Two protons and three neutrons in the 0f7/2 shell with a Gaussian force: bounds on the lowest T = 1/2 level

Two protons and three neutrons occupy one j = 7/2 orbit, a finite basis of 16 states, as in the simplest model of ⁴⁵Ti on a ⁴⁰Ca core. In MeV,
H = −2 n₀ − 1.83 n₁ − 1.58 n₂ − 1.34 n₃ − 1.17 n₄ − 1.09 n₅ − 1.13 n₆ − 1.62 n₇,
where n_J counts the pairs of angular momentum J = 0, …, 7 (isospin 1 for even J, 0 for odd). The pair energies come, scaled and rounded, from an attraction ∝ exp(−r²/μ²) that is the same in all partial waves, with μ = 1.5 in units of the oscillator length. Bound E, the lowest of the 82 levels with isospin T = 1/2 and any total spin I.

After allowing for any numerical error, bounds are rounded outwards (lower ones down, upper ones up), and the certificate's collected terms down. Gaps and percentages come from the printed numbers.

⟨H⟩ depends only on the mean n_J ≥ 0, so minimizing it under any conditions that every state obeys bounds E from below. There are 5·4/2 = 10 pairs, so E ≥ 10·(−2) = −20. Written as a sum over pairs, T² fixes Y = n₀ + n₂ + n₄ + n₆ at T(T + 1)/2 + 3·5·3/8 = 6. These sum rules give −19.32, at n₀ = 6 and n₁ = 4.

The square of the rank-k multipole operator (k = 1, …, 7) can't be negative. Recoupled into pairs, it is G_k = 5 + 2 Σ R_k(J) n_J ≥ 0, with R_k(J) = −8(−1)^J{7/2 7/2 J; 7/2 7/2 k} (a 6j symbol). The isovector one (k ≥ 1) is G′_k = 15 + 2 (Σ_(J even) − 3 Σ_(J odd)) R_k(J) n_J ≥ 0. The SO(5) quasi-spin Casimir gives n₀ = [(5 − v)(17 − v)/4 + t(t + 1) − 3/4]/8 at seniority v and reduced isospin t. State counting allows (v, t) = (1, 1/2), (3, 3/2), (3, 1/2) and (5, 1/2), with n₀ = 2, 5/4, 7/8 and 0, so n₀ ≤ 2.

Of these 15 inequalities the minimum violates six. Each step imposes the violated one that raises the bound most. Only the closest runners-up are named, and bounds come from the unrounded minima.
1. G₃ = 5 − (462 n₀ + 286 n₁ + 22 n₂ − 186 n₃ − 202 n₄ + 6 n₅ + 238 n₆ − 98 n₇)/231 is −12.0 there. Imposing G₃ ≥ 0 gives E ≥ −17.32, at n₀ = 283/88, n₂ = 245/88 and n₇ = 4. In its place, n₀ ≤ 2 would give −17.64, G₁ (which was −14) would give −18.23 and G₅ (which was −7.4) would give −18.31.
2. G₇ = 5 − (12870 n₀ − 10010 n₁ + 6006 n₂ − 2730 n₃ + 910 n₄ − 210 n₅ + 30 n₆ − 2 n₇)/6435 is −4.03 there. Imposing G₇ ≥ 0 gives E ≥ −17.06, at n₀ ≈ 1.8016, n₁ ≈ 1.6206, n₂ ≈ 4.1984 and n₇ ≈ 2.3794. In its place, n₀ ≤ 2 would give −17.10 and G′₁ (which was −15) would give −17.10.
3. G₁ = 5 − (126 n₀ + 118 n₁ + 102 n₂ + 78 n₃ + 46 n₄ + 6 n₅ − 42 n₆ − 98 n₇)/63 is −4.73 there. Imposing G₁ ≥ 0 gives E ≥ −16.44, at n₀ ≈ 1.82, n₁ ≈ 0.975, n₂ ≈ 3.07, n₆ ≈ 1.11 and n₇ ≈ 3.03. In its place, G′₇ (which was −0.087) would give −17.05.
4. G′₁ = 15 − (126 n₀ − 354 n₁ + 102 n₂ − 234 n₃ + 46 n₄ − 18 n₅ − 42 n₆ + 294 n₇)/63 is −1.5 there. Imposing G′₁ ≥ 0 gives E ≥ −16.33, at n₀ ≈ 1.66, n₁ ≈ 1.09, n₂ ≈ 3.10, n₆ ≈ 1.24 and n₇ ≈ 2.91.
Now all 15 hold, and G₇ is no longer tight. For a certificate, subtract the conditions with rounded multipliers, collect terms, and give all 10 pairs the lowest coefficient:
H ≥ H − 0.1674 G₃ − 0.194 G₁ − 0.07132 G′₁ − 0.5256 (Y − 6)
≥ 0.2768 − 1.6602 n₀ − 1.6602 n₁ − 1.6601 n₂ − 1.4996 n₃ − 1.6483 n₄ − 1.0876 n₅ − 1.6601 n₆ − 1.6600 n₇
≥ 0.2768 − 10·1.6602 ≥ −16.33.
Leaving out one group at a time, the linear program falls to −17.13 without the odd-rank G_k and to −16.44 without the G′_k, and can spare seniority or the even-rank G_k.

Trial states in this sector bound E from above. The one of seniority 1, with n_J ≈ 2.00, 0.33, 0.74, 0.78, 1.33, 1.22, 1.93, 1.67, gives E ≤ −14.59. The best T = 1/2 vector in 133 determinants (30 ms), with n_J ≈ 0.97, 0.88, 2.79, 0.56, 0.71, 0.08, 1.53, 2.48, gives E ≤ −15.37. The best vector's excess of 0.96 MeV over −16.33 comes from the certificate's terms (multiplier times value in the unrounded state), led by 0.1674·2.26 for G₃ (39%), 0.07132·4.49 for G′₁ (33%), 0.194·0.556 for G₁ (11%), 0.1606·0.558 for n₃ (9%) and 0.5726·0.0849 for n₅ (5%). The other 3% is rounding and smaller terms.

For O of the form a†a†a† (T1) or a†a†a (T2), the three-body terms of O†O + OO† ≥ 0 cancel, which leaves 37 matrix conditions on the n_J, of size ≤ 8. Step 4 violates nine, above all T2 at rank 1/2 and isospin 1/2. That one implies −91 n₀ − 80 n₁ + 12 n₂ + 142 n₃ + 135 n₄ + 2 n₅ − 62 n₆ + 58 n₇ ≥ 0, where step 4 has −109, and this cut alone gives −16.22. With all 37, a minimum (uncertified) has n_J ≈ 1.83, 0.99, 2.05, 0.39, 0.81, 0.00, 1.30, 2.62.
conditions | E ≥ | gap | time
sum rules | −19.32 | 183% | <1 ms
linear program | −16.33 | 44% | 2 ms
+ T1 | −16.33 | 44% | 30 ms
+ T2 | −15.92 | 25% | 80 ms
Gaps to the upper bound are shares of the 2.16 MeV of binding below −13.21, the mean energy of all T = 1/2 states. So −15.92 ≤ E ≤ −15.37 MeV, with the lower bound from the T2 row, whose own certificate isn't printed.

For 5 nucleons, each isospin has its own value of Y, and so its own two lower bounds and upper bound:
T | levels | linear program | + T1, T2 | E ≤
1/2 | 82 | −16.33 | −15.92 | −15.37
3/2 | 45 | −15.38 | −15.07 | −14.37
5/2 | 6 | −13.50 | −13.37 | −13.03
This proves that T = 1/2 lies lowest, by at least 0.30 MeV.